Closed-form bounds for a benzenoid C₃₄H₂₀ hydrocarbon of eight rings in the Hubbard model

The molecule is C₃₄H₂₀, with the SMILES c1ccc2c(c1)ccc1ccc3c4ccc5ccc6ccccc6c5c4c4ccccc4c3c12. Its 34 carbons, numbered in that order, have one π orbital each, and the 41 bonds are 1–2–3–4–5–6, 7–8–…–34, 1–6, 4–34, 5–7, 9–34, 12–33, 13–26, 16–25, 19–24 and 27–32. The Hamiltonian is H = −t Σ hᵢⱼ + U Σ nᵢ↑nᵢ↓, where hᵢⱼ = Σσ (c†ᵢσ cⱼσ + h.c.) hops along a bond. Here t = 1 and U = 6, so energies are in units of t.

We bracket E₀, the lowest energy of this finite lattice model with 34 π electrons, from the bond graph and its spectrum. Working figures are rounded, while bounds come from interval arithmetic.

Bounds are rounded outwards (lower ones down, upper ones up), and working figures to the nearest. Gaps and percentages come from the printed bounds.

The graph is bipartite, with the 17 atoms 1, 3, 5, 8, 10, 12, 14, 16, 18, 20, 22, 24, 26, 28, 30, 32 and 34 on one sublattice and 17 on the other, so by Lieb's theorem the ground state has spin 0. Its adjacency matrix A has no zero eigenvalues, and the eigenvalues are ±x, where y = x² solves y¹⁷ − 41y¹⁶ + 758y¹⁵ − … − 3481 = 0. So x = 2.6321, 2.4372, 2.2409, 1.9729, 1.9277, 1.6683, 1.5365, 1.3957, 1.3132, 1.2892, 1.1697, 1.0805, 0.9286, 0.7390, 0.6922, 0.5863 and 0.5061. Dropping the repulsion gives E₀ ≥ −2Σx ≥ −48.233.

At half filling the repulsion equals 3Σ(nᵢ − 1)². Shared equally among each atom's bonds, it leaves 41 dimers, whose lowest states are singlets at w/2 − √(w²/4 + 4), with w the mean of 6/degree over the two ends.

degrees | bonds | w | energy ≥
2 and 2 | 13 | 3 | −1.0000
2 and 3 | 14 | 5/2 | −1.1085
3 and 3 | 14 | 2 | −1.2361

These add up to −45.8244. Give each atom all of its repulsion and half of each hop. Its d neighbours act as one orbital with hopping √d/2, so that star's lowest energy is 1.5 − √(2.25 + d). With 20 of degree 2 and 14 of degree 3, E₀ ≥ −20×0.5616 − 14×0.7913 = −22.3102.

Langer and Mattis's bound splits H − 51 by spin, into two copies of Tσ + 1.5Σsᵢ(nᵢσ − ½), where Tσ is one spin's hopping and sᵢ = 2nᵢ,−σ − 1 = ±1 is conserved. With s the diagonal matrix of those signs, each is at least −½tr√(A² + 2.25 − 1.5(As + sA)). Changing sign on one sublattice reverses only the last term, so by concavity it can be dropped:
E₀ ≥ 51 − tr√(A² + 2.25) ≈ 51 − 2(3.0295 + 2.8618 + 2.6966 + 2.4784 + 2.4425 + 2.2435 + 2.1473 + 2.0489 + 1.9936 + 1.9779 + 1.9022 + 1.8486 + 1.7642 + 1.6722 + 1.6520 + 1.6105 + 1.5831) = −20.9056, and the certified bound is E₀ ≥ −20.906.

For upper bounds, let the two spins fill the negative levels of −A with opposite staggered potentials ±Δ. At Δ = 2.6, with ω = √(x² + Δ²), each eigenvalue ±x contributes −x²/ω to the hopping energy and Δ/ω to the total staggered moment.

x | eigenvalues | ω | x²/ω | Δ/ω
2.6321 | 2 | 3.6997 | 1.8726 | 0.7028
2.4372 | 2 | 3.5637 | 1.6668 | 0.7296
2.2409 | 2 | 3.4324 | 1.4630 | 0.7575
1.9729 | 2 | 3.2638 | 1.1926 | 0.7966
1.9277 | 2 | 3.2367 | 1.1481 | 0.8033
1.6683 | 2 | 3.0892 | 0.9010 | 0.8416
1.5365 | 2 | 3.0201 | 0.7817 | 0.8609
1.3957 | 2 | 2.9509 | 0.6601 | 0.8811
1.3132 | 2 | 2.9128 | 0.5920 | 0.8926
1.2892 | 2 | 2.9021 | 0.5727 | 0.8959
1.1697 | 2 | 2.8510 | 0.4799 | 0.9120
1.0805 | 2 | 2.8156 | 0.4146 | 0.9234
0.9286 | 2 | 2.7609 | 0.3123 | 0.9417
0.7390 | 2 | 2.7030 | 0.2020 | 0.9619
0.6922 | 2 | 2.6906 | 0.1781 | 0.9663
0.5863 | 2 | 2.6653 | 0.1290 | 0.9755
0.5061 | 2 | 2.6488 | 0.0967 | 0.9816

The hopping energy is −25.3264, and the moment per atom is m = 0.87202. Each atom's double occupancy is (1 − mᵢ²)/4, and uneven moments only lower the total, so this spin-density wave's repulsion is at most 51(1 − m²) ≈ 12.2186, and E₀ ≤ −13.107. A self-consistent unrestricted determinant reaches −13.132, with |n↑ − n↓| = 0.89 (1, 2, 3, 6, 7, 8, 10, 11, 14, 15, 17, 18, 20, 21, 22, 23, 28, 29, 30, 31), 0.85 (25, 26, 33, 34) and 0.84 (4, 5, 9, 12, 13, 16, 19, 24, 27, 32) on the atoms in brackets.

A product of singlets puts the six-electron ground state on the hexagons {1, 2, 3, 4, 5, 6}, {9, 10, 11, 12, 33, 34}, {13, 14, 15, 16, 25, 26}, {19, 20, 21, 22, 23, 24} and {27, 28, 29, 30, 31, 32} (at most −2.6485 each) and the two-electron one on 7–8 and 17–18 (3 − √13 = −0.6056 each). The other nine bonds average to zero, so E₀ ≤ −14.453.

With the product of singlets, −20.906 ≤ E₀ ≤ −14.453, a gap of 45% of that state's binding energy from separate atoms. The ground state is also a trial state at any other U′, with energy E₀ + (U′ − 6)D, where D = Σ⟨nᵢ↑nᵢ↓⟩. Langer and Mattis's bound is −34.727 at U′ = 2 and −9.174 at U′ = 17, so (−9.174 + 14.453)/11 ≤ D ≤ (−14.453 + 34.727)/4. The mean double occupancy D/34 therefore lies between 0.014 and 0.150.